10 to 53 fermions held together by a linear potential in two dimensions

N identical fermions move in the two-dimensional continuum at zero total momentum, with H = Σpᵢ²/2m + Σv(rᵢⱼ) over all pairs and v(r) = r. Units are ħ = m = 1. They have four spin states. Bound the bottom E of the spectrum when these hold 3 + 3 + 3 + 1, 5 + 4 + 2 + 2, 9 + 8 + 6 + 6 or 15 + 14 + 14 + 10 particles.

Bounds are rounded outwards (lower ones down, upper ones up), with each boson energy in the summary rounded up. Gaps come from the printed numbers.

Pairs. At zero total momentum H is the sum over pairs of ap² + v with a = 2/N (Hall–Post), so an even pair is above that operator's lowest even level, and an odd pair above its lowest odd one. Even pairs outnumber odd ones by at most Σ(column − row) over the Young diagram whose columns are the spin populations.
Stars. H is also half the sum, over each choice of a central particle, of the others moving independently around it in ap² + v with a = 1/(N − 1) (Lévy-Leblond). They must fill its levels by Pauli's rule. Let Fₙ be the sum of the lowest n states; labels such as 1p count the levels within a partial wave. A spin state with n particles then contributes [(N − n)Fₙ + nFₙ₋₁]/2.
Upper bounds come from determinants of oscillator orbitals, the lowest being exp(−r²/2s), filled in the order x, y, xx, xy, …. With Q quanta, their internal kinetic energy is (Q + (N − 1))/2s, and their potential energy is a sum of Talmi integrals Iₖ, the means of v in the densities r²ᵏ exp(−r²/2s). As v is concave in r², any tangent α + λr² lies above it, and that solvable problem bounds E from the same side (envelope theory).

N = 3 + 3 + 3 + 1. At a = 1/5 the even and odd levels are at least 1.015 and 1.679. The diagram gives 3, so at least 21 of the 45 pairs are odd, and E ≥ 24 × 1.015 + 21 × 1.679 ≥ 59.61. At a = 1/9 the lowest states are at or above 0.835 (1s) and 1.380 (1p ×2), so E ≥ 10.5 F₃ + 4.5 F₂ + 4.5 F₁ = 10.5 × 3.595 + 4.5 × 2.215 + 4.5 × 0.835 ≥ 51.47. The determinant has Q = 6 and ⟨H⟩ = 7.5/s + 21I₀ + 18I₁ + 6I₂. At s = 0.344, I₀, I₁, … ≈ 0.735088, 1.10263, 1.37829, so ⟨H⟩ ≈ 21.802 + 43.554 and E ≤ 65.36. The tangent at r = 1.04 has α ≈ 0.5200 and λ ≈ 0.4808, so E ≤ 45α + 15√(20λ) ≤ 69.92.

N = 5 + 4 + 2 + 2. At a = 2/13 the even and odd levels are at least 0.930 and 1.538. The diagram gives −4, so at least 41 of the 78 pairs are odd, and E ≥ 37 × 0.930 + 41 × 1.538 ≥ 97.4. At a = 1/12 the lowest states are at or above 0.758 (1s), 1.254 (1p ×2), 1.603 (2s) and 1.667 (1d ×2), so E ≥ 4 F₅ + 7 F₄ + 2 F₃ + 11 F₂ + 2 F₁ = 4 × 6.536 + 7 × 4.869 + 2 × 3.266 + 11 × 2.012 + 2 × 0.758 ≥ 90.4. The determinant has Q = 12 and ⟨H⟩ = 12/s + (1927/64)I₀ + (541/16)I₁ + (5/32)I₂ + (189/16)I₃ + (135/64)I₄. At s = 0.308, I₀, I₁, … ≈ 0.6956, 1.043, 1.304, 1.522, 1.712, so ⟨H⟩ ≈ 39.0 + 78.0 and E ≤ 117.0. The tangent at r = 1.07 has α ≈ 0.5350 and λ ≈ 0.4673, so E ≤ 78α + 24√(26λ) ≤ 125.4.

N = 9 + 8 + 6 + 6. At a = 2/29 the even and odd levels are at least 0.712 and 1.177. The diagram gives −56, so at least 231 of the 406 pairs are odd, and E ≥ 175 × 0.712 + 231 × 1.177 ≥ 396.4. At a = 1/28 the lowest states are at or above 0.572 (1s), 0.945 (1p ×2), 1.208 (2s), 1.257 (1d ×2), 1.479 (2p ×2) and 1.534 (1f ×2), so E ≥ 10 F₉ + 15 F₈ + 4 F₇ + 23 F₆ + 6 F₅ = 10 × 10.676 + 15 × 9.142 + 4 × 7.663 + 23 × 6.184 + 6 × 4.927 ≥ 446.3. The determinant has Q = 47 and ⟨H⟩ ≈ 37.5/s + 849.62 √s. At s = 0.198, ⟨H⟩ ≈ 189.4 + 378.1 and E ≤ 567.5. The tangent at r = 0.998 has α ≈ 0.4990 and λ ≈ 0.5010, so E ≤ 406α + 75√(58λ) ≤ 606.9.

N = 15 + 14 + 14 + 10. At a = 2/53 the even and odd levels are at least 0.5826 and 0.9633. The diagram gives −260, so at least 819 of the 1378 pairs are odd, and E ≥ 559 × 0.5826 + 819 × 0.9633 ≥ 1114. At a = 1/52 the lowest states are at or above 0.4654 (1s), 0.7694 (1p ×2), 0.9833 (2s), 1.0227 (1d ×2), 1.2037 (2p ×2), 1.2479 (1f ×2), 1.3850 (3s), 1.4100 (2d ×2) and 1.4545 (1g ×2), so E ≥ 19 F₁₅ + 46.5 F₁₄ + 14 F₁₃ + 21.5 F₁₀ + 5 F₉ = 19 × 17.0501 + 46.5 × 15.5956 + 14 × 14.1411 + 21.5 × 9.9361 + 5 × 8.6882 ≥ 1504. The determinant has Q = 132 and ⟨H⟩ ≈ 92/s + 3313.45 √s. At s = 0.146, ⟨H⟩ ≈ 630.1 + 1266.1 and E ≤ 1897. The tangent at r = 0.98 has α ≈ 0.4900 and λ ≈ 0.5102, so E ≤ 1378α + 184√(106λ) ≤ 2029.

Summary. The first bound puts every pair in the even level. The gap is between the best lower bound and the upper one, relative to the trial state's kinetic energy.
N | no Pauli rule | parity | stars | upper bound | gap
3 + 3 + 3 + 1 | 45.67 | 59.61 | 51.47 | 65.36 | 26% (parity)
5 + 4 + 2 + 2 | 72.5 | 97.4 | 90.4 | 117.0 | 50% (parity)
9 + 8 + 6 + 6 | 289.0 | 396.4 | 446.3 | 567.5 | 64% (stars)
15 + 14 + 14 + 10 | 802 | 1114 | 1504 | 1897 | 62% (stars)
Subtracting the energy of a Gaussian state of as many bosons proves that antisymmetry costs at least 59.61 − 45.89 = 13.72 for N = 10, 97.4 − 72.9 = 24.5 for N = 13, 446.3 − 290.4 = 155.9 for N = 29 and 1504 − 806 = 698 for N = 53.